Two-dimensional NH⁷⁺ at a bond length of 0.1: finding a lower bound with a short, complete proof

An electron moves in the xz plane around two fixed nuclei on the z axis: A, of charge 7, at z = −0.05, and B, of charge 1, at z = 0.05. Its distances are a from A and b from B. E is the ground-state energy. In atomic units, without the constant Coulomb energy between A and B,
  H = −∇²/2 + V, with V = −7/a − 1/b.
A large variational calculation gives E ≈ −109.4070 (computed), and the continuum starts at 0. The task is to prove a lower bound without a basis set.

Use the elliptic coordinates λ = 10(a + b) and μ = 10(a − b), and let p = λ² − μ², so that λ ≥ 1, −1 ≤ μ ≤ 1 and V = 120μ/p − 160λ/p. The lowest state is unique and has no nodes, so it is a function of λ and μ. With Δ = ∇²,
  |∇λ|² = 400(λ² − 1)/p, |∇μ|² = 400(1 − μ²)/p, ∇λ·∇μ = 0, Δλ = 400λ/p, Δμ = −400μ/p.

The local energy of φ = exp(−S) is
  W = Hφ/φ = V + ΔS/2 − |∇S|²/2.
For any state ψ of this form, integration by parts gives ⟨ψ|H − W|ψ⟩ = ∫|∇ψ − ψ∇φ/φ|²/2 ≥ 0, so E ≥ inf W (Barta's inequality). Here S must be finite inside the region. It may have cusps, but no kink across a line, which would add a delta function to W. To be checked by hand, the proof must be short, so allow at most 25 terms in the numerator of W minus a constant, as one fraction in λ and μ. Limits are for ε → 0⁺. Proved bounds are rounded outwards.

A beam search adds simple terms to S one at a time, within that limit, with constants sized from the variational calculation. At each step it keeps up to three forms of S, judged by their gap to the computed E and the length of the numerator, and in all it tries about 160. The steps below retrace the winning form, and show in hindsight that all but the last fall short of the final bound. Each new term is compared with others that are picked afterwards, from those that do clearly worse, or from the best few of those that are too long for the search.

Start with S = αλ + βμ, for which
  W = −200α²(λ² − 1)/p − 200β²(1 − μ²)/p + 40(5α − 4)λ/p + 40(3 − 5β)μ/p.
A search over simple configurations finds a few that bound inf W from above.
  At λ = 1, μ = ε − 1 (at A), εW tends to C₁ = 100α + 100β − 140, which must not be negative.
  At λ = 1 + ε, μ = 1 (at B), εW tends to C₂ = 100α − 100β − 20, which must not be negative.
  At λ = 2, μ = −1 (on the axis, 0.050 from A), W is W₁ = −200α² + 400α/3 + 200β/3 − 440/3.
So inf W ≤ W₁ + C₁/2 + 7C₂/6 = −200α² + 300α − 240 = −255/2 − 25(4α − 3)²/2. Whatever the coefficients, that is at most −127.

Some candidates for a term γf, with all the coefficients optimized (computed):
  f | terms in the numerator | best γ | inf W
  μ² | 7 | −0.037 | −112.7
  λ² | 7 | no gain (meaning under about 1% of what is left to gain)
  μ⁶ | 11 | −0.0086 | −119.4
  μ⁴/λ² | 15 | −0.030 | −124.0
Another candidate within the limit, 1/(4 − μ), does better at this step. But the winning form has f = μ², for which Δf = 800(1 − 2μ²)/p, so that S = αλ + βμ + γμ² and
  W = 400γ(1 − μ²)/p − 200α²(λ² − 1)/p + 40(5α − 4)λ/p + 40(3 − 5β)μ/p − 400γμ²/p − 200(1 − μ²)(β + 2γμ)²/p.
A search over simple configurations finds a few that bound inf W from above.
  At λ = 1, μ = ε − 1 (at A), εW tends to C₁ = 100α + 100β − 200γ − 140, which must not be negative.
  At λ = 1, μ = 1 − ε (at B), εW tends to C₂ = 100α − 100β − 200γ − 20, which must not be negative.
  At λ = 1.5, μ = −2/3 (0.042 from A), W is W₁ = −1800α²/13 − 800β²/13 + 6400βγ/39 − 12800γ²/117 + 2160α/13 + 960β/13 + 320γ/13 − 2304/13.
  At λ = 2, μ = 1 (on the axis, 0.050 from B), W is W₂ = −200α² + 400α/3 − 200β/3 − 400γ/3 − 200/3.
So inf W ≤ 9W₁/10 + W₂/10 + 64C₁/195 + C₂/5 = −1880α²/13 − 720β²/13 + 1920βγ/13 − 1280γ²/13 + 2804α/13 + 944β/13 − 3776γ/39 − 14048/65, which is concave. Whatever the coefficients, that is at most −111.8.

Some candidates for a term δf, with all the coefficients optimized (computed):
  f | terms in the numerator | best δ | inf W
  μ³ | 9 | −0.0086 | −110.6
  λ/(3 + λ) | 27 | −0.071 | −112.0
  ln(10 + λ² − μ²) | 28 | 0.037 | −112.2
  μ²/(1 + μ²) | 23 | −0.022 | −111.6
  λμ | 11 | no gain
Another candidate within the limit, 1/(4 − μ), does better at this step. But the winning form has f = μ³, for which Δf = 1200(2μ − 3μ³)/p, so that S = αλ + βμ + γμ² + δμ³ and
  W = 400γ(1 − μ²)/p − 200α²(λ² − 1)/p + 40(5α − 4)λ/p + 40(3 − 5β)μ/p + 1200δμ(1 − μ²)/p − 400γμ²/p − 600δμ³/p − 200(1 − μ²)(β + 2γμ + 3δμ²)²/p.
A search over simple configurations finds a few that bound inf W from above.
  At λ = 1.5, μ = −1/3 (0.058 from A), W is W₁ = −9000α²/77 − 6400β²/77 + 25600βγ/231 − 12800βδ/231 − 25600γ²/693 + 25600γδ/693 − 6400δ²/693 + 10800α/77 + 2400β/77 + 1600γ/11 − 12000δ/77 − 1440/11.
  At λ = 1, μ = −0.5 (between A and B, 0.025 from A), W is W₂ = −200β² + 400βγ − 300βδ − 200γ² + 300γδ − 225δ²/2 + 800α/3 + 400β/3 + 800γ/3 − 500δ − 880/3.
  At λ = 1.5, μ = 1 (on the axis, 0.025 from B), W is W₃ = −200α² + 240α − 160β − 320γ − 480δ − 96.
  At λ = 1.5, μ = −1 (on the axis, 0.025 from A), W is W₄ = −200α² + 240α + 160β − 320γ + 480δ − 288.
  At λ = 1, μ = 0 (between A and B, in the midplane), W is W₅ = −200β² + 200α + 400γ − 160.
So inf W ≤ 39W₁/100 + 11W₂/100 + 2W₃/25 + 2W₄/5 + W₅/50 = −10902α²/77 − 4498β²/77 + 6716βγ/77 − 4205βδ/77 − 8410γ²/231 + 10951γδ/231 − 29525δ²/1848 + 234736α/1155 + 90116β/1155 − 9824γ/165 + 14561δ/385 − 172756/825, which is concave. Whatever the coefficients, that is at most −110.26.

Some candidates for a term ηf, with all the coefficients optimized (computed):
  f | terms in the numerator | best η | inf W
  ln(λ) | 11 | −0.011 | −109.93
  ln(3 + λ + μ) | 27 | −0.037 | −110.38
  μ²/(1 + μ²) | 25 | 0.0056 | −110.43
  ln(1 + μ²) | 17 | 0.0086 | −110.36
  μ⁴ | 11 | −0.0018 | −110.28
Another candidate within the limit, ln(10 + λ²), does better at this step. But the winning form has f = ln(λ), for which Δf = 400/(λ²p), so that S = αλ + βμ + γμ² + δμ³ + η ln(λ).
The optimum has α ≈ 0.734, β ≈ 0.625, γ ≈ −0.0387, δ ≈ −0.00843 and η ≈ −0.0108. To leave room to round the coefficients, aim for E ≥ −110. No short proof of that is found, nor of E ≥ −110.1, so settle for E ≥ −110.24.

Round the coefficients to fractions one at a time, optimizing the rest again. Repeat with larger denominators, and keep the shortest proof found. With S = 0.734λ + 0.624μ − 0.039μ² − 0.008μ³ − 0.01 ln(λ),
  p(V + 110.24) = 110.24λ² − 160λ + 120μ − 110.24μ²
  pΔS/2 = 146.8λ − 2/λ² − 15.6 − 134.4μ + 31.2μ² + 14.4μ³
  p|∇S|²/2 = 200(0.734 − 0.01/λ)²(λ² − 1) + 200(1 − μ²)(0.624 − 0.078μ − 0.024μ²)²
The variables separate, as p(W + 110.24) = F + G with
  F = −1.98/λ² − 2.936/λ + 107.7312 − 10.264λ + 2.4888λ²
  G = −15.6 − 14.4μ − 79.04μ² + 14.4μ³ − 200(1 − μ²)(0.624 − 0.078μ − 0.024μ²)²
Numerically, F is lowest near λ = 1.00, at 95.04, and G near μ = −0.47, at −94.71. As p > 0, it is enough to prove F ≥ 94.9 and G ≥ −94.9.
Clearing the denominators of F,
  N = 1250λ²(F − 94.9) = −2475 − 3670λ + 16039λ² − 12830λ³ + 3111λ⁴
Put λ = 1 + w, with w ≥ 0. Then
  N = 175 + 2362w − 3785w² − 386w³ + 3111w⁴
Rounding each coefficient down gives N ≥ 10Q, where
  Q = 17 + 230w − 380w² − 39w³ + 310w⁴
    Its terms come closest to cancelling near w = 0.79, so try simple squares, including some that are small there, and choose among them by linear programming:
    = 13w(4 − 5w)² + 32w²(2 − 3w)² + 17 + 22w + 12w² + 20w³ + 22w⁴
Clearing the denominators of G,
  M = 1250(94.9 + G) = 1781 + 6336μ + 4511μ² − 7272μ³ − 6111μ⁴ + 936μ⁵ + 144μ⁶
Put μ = 1 − 2v, with 0 ≤ v ≤ 1. Then
  M = 325 + 50716v − 169804v² + 155808v³ + 11664v⁴ − 57600v⁵ + 9216v⁶ = 100v(1 − v²)(2 − 3v)²(50 + 3v) + (3 − 5v²)²(33 + 34v) + (1 − v)⁴(27 + 30517v + 11892v²) + 1 + v + 2v³ + 28v⁴ + v⁵ + 24v⁶
In the final forms, every term is a product of squares and of factors that are nonnegative in the allowed ranges, so W ≥ −110.24 everywhere, and E ≥ −110.24.